Delsarte–Yudin bounds for 32 pure states on ℂP⁵ with the Coulomb repulsion 1/r

N = 32 pure states of a system with 6 levels act as classical particles. Unit vectors x and y have the distance r = √(1 − |⟨x,y⟩|²). The energy E sums 1/r over all 496 pairs, and E₀ is its minimum.

Bounds are rounded outwards (lower ones down, upper ones up). Gaps come from the printed bounds.

With t = |⟨x,y⟩|², a pair has f(t) = 1/(1 − t)^(1/2). The zonal polynomials of ℂP⁵ are P₁ = (6t − 1)/5, P₂ = (28t² − 14t + 1)/15, P₃ = (120t³ − 108t² + 24t − 1)/35, P₄ = (495t⁴ − 660t³ + 270t² − 36t + 1)/70, … By the addition theorem, each structure factor S_k = 1 + (1/16) Σ_pairs P_k(t) is a sum of squares. For h = Σ c_k P_k,
E = 512 c₀ − 16 h(1) + Σ_pairs (f − h) + 16 Σ_(k≥1) c_k S_k,
so E₀ ≥ 512 c₀ − 16 h(1) if h ≤ f and c₁, c₂, … ≥ 0.

Where should h touch f? The uniform moments are ⟨t^j⟩ = 1/6, 1/21, … If S₁ to S_m vanished, a particle's 31 partners would have Σ t^j = 32⟨t^j⟩ − 1 = 13/3, 11/21, … up to j = m. Rule m, the Gauss or Radau quadrature for these sums, puts w partners at each root t of a polynomial. As f's derivatives are nonnegative, its Hermite interpolant there is an h ≤ f. Each has c_k ≥ 0, and proves E₀ ≥ 16 Σ w f. The last column is the rule's own 1 + Σ w P_(m+1)(t), which no real configuration can make negative. All entries are calculated from the unrounded t and w.
m | polynomial | t (w) | f(t) | lower bound | S_(m+1)
1 | 93t − 13 | 0.140 (31) | 1.078 | 534.7836 | 0.15
At m = 2 the rule needs w = −4.8 at t = 0. Rule 1 has S₃ = 1.5, S₄ = 0.84, S₅ = 1.0, S₆ = 1.0, S₇ = 0.96, and nothing negative up to k = 12, so by duality those degrees add nothing.

The tangent at t = 0.14 is, to 7 decimals,
h = 1.0783277 + 0.6269347(t − 0.14)
= 0.9905569 + 0.6269347t
= 1.095046 + 0.5224456 P₁.
Here f − h = (t − 0.14)² f⁽²⁾(ξ)/2 ≥ 0, h(1) = 1.6174916 and E₀ ≥ 534.783.

The best of 1000 numerical descents has, numerically, 2 kinds of site (31 + 1), with t from 0.127 to 0.166. Its verified energy gives 534.7836 ≤ E₀ ≤ 534.8287. Random positions average 551.11, so the correlation energy (the amount that the upper bound saves) is 16.28. Relative to the correlation energy, the gap is 0.28% at degree 1.

Of the remaining gap of 0.0451, Σ (f − h) supplies 83.5% (all shares are uncertified, and from unrounded values). Here the trial's pairs are assigned to the relaxed optimum's nearest shell in t:
r | partners, relaxed | partners, trial | share of gap
0.927 | 31.0 | 31 | 83.5%
The S_k supply 16.5%. Forbidding P_k at degree 1 adds the last column to the relative gap. A 0 means zero within the solvers' tolerance.
k | c_k | relaxed S_k | trial S_k | share of gap | loss
1 | 0.522 | 0 | 0.00089 | 16.5% | 238%

No slack term can exceed the gap, so a ground state has every r ≥ 0.78 (by interval bounds on the last f − h; the trial's least is 0.913) and S₁ ≤ 0.0451/(16c₁) ≤ 0.0054.